Handy–Bessis bounds for a superconducting island with Josephson energy −8 cos φ − 0.6 cos 2φ + 2 sin 2φ + 0.8 cos 3φ

A superconducting island has H = 4n² + V in units of its charging energy e²/2C, with V = −8 cos φ − 0.6 cos 2φ + 2 sin 2φ + 0.8 cos 3φ. The phase φ has period 2π, and n = −i d/dφ counts Cooper pairs, with no cut-off. V has a local minimum of −8.97 at φ ≈ −0.480; a local maximum of 8.44 at φ ≈ −2.52. Bound the lowest level, E₀.

Bounds, including derived ones, are rounded outwards (lower ones down, upper ones up). Widths come from the printed numbers.

The lowest state has no node, so cₜ = ∫ψ cos tφ dφ and sₜ = ∫ψ sin tφ dφ are the moments of a positive measure. For a test function h, (H − E)h = R with
  R = −4h″ + (−8 cos φ − 0.6 cos 2φ + 2 sin 2φ + 0.8 cos 3φ − E)h.
At E = E₀, ∫Rψ dφ = 0. Taking h = cos tφ and sin tφ gives
  0.4cₜ₊₃ − 0.3cₜ₊₂ − 4cₜ₊₁ + [4t² − E]cₜ − 4cₜ₋₁ − 0.3cₜ₋₂ + 0.4cₜ₋₃ + sₜ₊₂ − sₜ₋₂ = 0
  −cₜ₊₂ + cₜ₋₂ + 0.4sₜ₊₃ − 0.3sₜ₊₂ − 4sₜ₊₁ + [4t² − E]sₜ − 4sₜ₋₁ − 0.3sₜ₋₂ + 0.4sₜ₋₃ = 0
With c₀ = 1, in terms of E, c₁, s₁, c₂, s₂ and s₃,
  c₃ = 1.25E + 10c₁ + 0.75c₂ − 2.5s₂
  s₄ = 3.125E + 22.5c₁ − 10.75s₁ + 2.5Es₁ + 1.875c₂ + 4.75s₂ + 0.75s₃
  c₄ = (160 + 15E − 28c₁ + 40Ec₁ − 40s₁ + 153c₂ − 30s₂ − 40s₃)/16
  s₅ = (360 + 75E + 200c₁ + 100Ec₁ − 53s₁ + 30Es₁ + 405c₂ − 658s₂ + 40Es₂ + 69s₃)/16
  c₅ = (528 + 345E + 3292c₁ + 120Ec₁ + 1600s₁ − 400Es₁ − 1921c₂ + 160Ec₂ − 2450s₂ − 240s₃)/64

Their Toeplitz matrix must be positive. Where that fails, some h has R > 0, which the integral above forbids at E₀. At E = −5,
  h = 4400 + 4300 cos φ − 700 sin φ + 800 cos 2φ − 600 sin 2φ − cos 3φ − 200 sin 3φ
  h″ = −4300 cos φ + 700 sin φ − 3200 cos 2φ + 2400 sin 2φ + 9 cos 3φ + 1800 sin 3φ
  R = 3959.6 − 1569.7 cos φ + 491 sin φ − 1316 cos 2φ + 80 sin 2φ − 311 cos 3φ − 1290 sin 3φ + 2084 cos 4φ + 1500 sin 4φ + 520.3 cos 5φ − 181 sin 5φ − 0.4 cos 6φ − 80 sin 6φ
R is positive, with minimum 88 at φ ≈ −0.600. As h > 0 too, the local energy E + R/h exceeds E, and E₀ > −5 (Barta).
At E = −4,
  h = −2000 − 2500 cos φ + 400 sin φ − 500 cos 2φ + 300 sin 2φ − cos 3φ + 100 sin 3φ
  h″ = 2500 cos φ − 400 sin φ + 2000 cos 2φ − 1200 sin 2φ + 9 cos 3φ − 900 sin 3φ
  R = 2449.6 − 949.7 cos φ − 529 sin φ + 204 cos 2φ − 160 sin 2φ + 710 cos 3φ + 180 sin 3φ − 1146 cos 4φ − 830 sin 4φ − 299.7 cos 5φ + 89 sin 5φ − 0.4 cos 6φ + 40 sin 6φ
R is positive, with minimum 430 at φ ≈ 1.50. Here h changes sign at φ ≈ −3.13 and 2.81. Kept only where h < 0, so that hR < 0, the test function is a trial state of energy below E, so E₀ < −4.
The table has the best bounds found as more moments are used, each with an exactly checked h. Diagonalization guides the search for E. The interval's width is relative to the first excitation energy, E₁ − E₀ ≈ 7.38.

moments up to | matrix size | E₀ | width | seconds
harmonic 4 | 5 | [−7.3, 0.8] | 1.1 | 0.03
harmonic 6 | 7 | [−4.89, −4.22] | 0.091 | 0.04
harmonic 8 | 9 | [−4.594, −4.567] | 0.0037 | 0.06
harmonic 10 | 11 | [−4.58074, −4.58001] | 9.9×10⁻⁵ | 0.09
harmonic 12 | 13 | [−4.580378, −4.580366] | 1.6×10⁻⁶ | 0.1
harmonic 14 | 15 | [−4.58037243, −4.58037229] | 1.9×10⁻⁸ | 0.2

E₀ is concave in the coefficient of cos φ in V, with slope ⟨cos φ⟩. The same method gives E₀ ≥ −4.954897 at −8.5 and E₀ ≥ −4.2098043 at −7.5. The chords to E₀ ≤ −4.58037229 at −8 put ⟨cos φ⟩ in [0.7411, 0.7491], and diagonalization gives 0.7452.

Perturbation theory about the free island multiplies its lowest state by 1 + h₁ + h₂ + …, with
  h₁ = (1440 cos φ + 27 cos 2φ − 90 sin 2φ − 16 cos 3φ)/720
Its partial sums, of the terms as rounded, compare with the best bounds on E₀ as follows.

order | energy term | sum | (sum − nearer bound)/(E₁ − E₀)
0 and 1 | 0 | 0 | 0.62
2 | −11729/1440 ≈ −8.15 | −8.15 | −0.48
3 | −64/75 ≈ −0.85 | −9.00 | −0.60
4 | ≈ 13.79 | 4.79 | 1.3
5 | ≈ 4.41 | 9.20 | 1.9
6 | ≈ −49.08 | −39.88 | −4.8

Let E* be the lowest level for V = −8 cos φ − 0.3 cos 2φ + 2 sin 2φ + 0.8 cos 3φ. With test functions h,
  R = −4h″ + (−8 cos φ − 0.3 cos 2φ + 2 sin 2φ + 0.8 cos 3φ − E)h
  0.4cₜ₊₃ − 0.15cₜ₊₂ − 4cₜ₊₁ + [4t² − E]cₜ − 4cₜ₋₁ − 0.15cₜ₋₂ + 0.4cₜ₋₃ + sₜ₊₂ − sₜ₋₂ = 0
  −cₜ₊₂ + cₜ₋₂ + 0.4sₜ₊₃ − 0.15sₜ₊₂ − 4sₜ₊₁ + [4t² − E]sₜ − 4sₜ₋₁ − 0.15sₜ₋₂ + 0.4sₜ₋₃ = 0
  c₃ = 1.25E + 10c₁ + 0.375c₂ − 2.5s₂
  s₄ = (50E + 360c₁ − 166s₁ + 40Es₁ + 15c₂ + 76s₂ + 6s₃)/16
  c₄ = (640 + 30E − 376c₁ + 160Ec₁ − 160s₁ + 585c₂ − 60s₂ − 160s₃)/64
At E = −5,
  h = 2260 + 2200 cos φ − 300 sin φ + 400 cos 2φ − 300 sin 2φ − cos 3φ − 100 sin 3φ
  h″ = −2200 cos φ + 300 sin φ − 1600 cos 2φ + 1200 sin 2φ + 9 cos 3φ + 900 sin 3φ
  R = 2139.6 − 449.85 cos φ + 791 sin φ − 194 cos 2φ − 60 sin 2φ + 137 cos 3φ − 655 sin 3φ + 1124 cos 4φ + 725 sin 4φ + 260.15 cos 5φ − 106 sin 5φ − 0.4 cos 6φ − 40 sin 6φ
R is positive, with minimum 190 at φ ≈ −0.708. Also h > 0, so E* > −5.
At E = −4,
  h = −2280 − 2700 cos φ + 500 sin φ − 500 cos 2φ + 300 sin 2φ + cos 3φ + 100 sin 3φ
  h″ = 2700 cos φ − 500 sin φ + 2000 cos 2φ − 1200 sin 2φ − 9 cos 3φ − 900 sin 3φ
  R = 2055.4 − 555.15 cos φ + 39 sin φ + 400 cos 2φ − 1160 sin 2φ + 121 cos 3φ + 25 sin 3φ − 1309 cos 4φ − 745 sin 4φ − 300.15 cos 5φ + 106 sin 5φ + 0.4 cos 6φ + 40 sin 6φ
R is positive, with minimum 29 at φ ≈ −1.46. Here h < 0, so the local energy E + R/h is below E, and E* < −4.
Moments up to harmonic 14 put E* in [−4.48882242, −4.48882227], and E* − E₀ in [0.09154987, 0.09155016].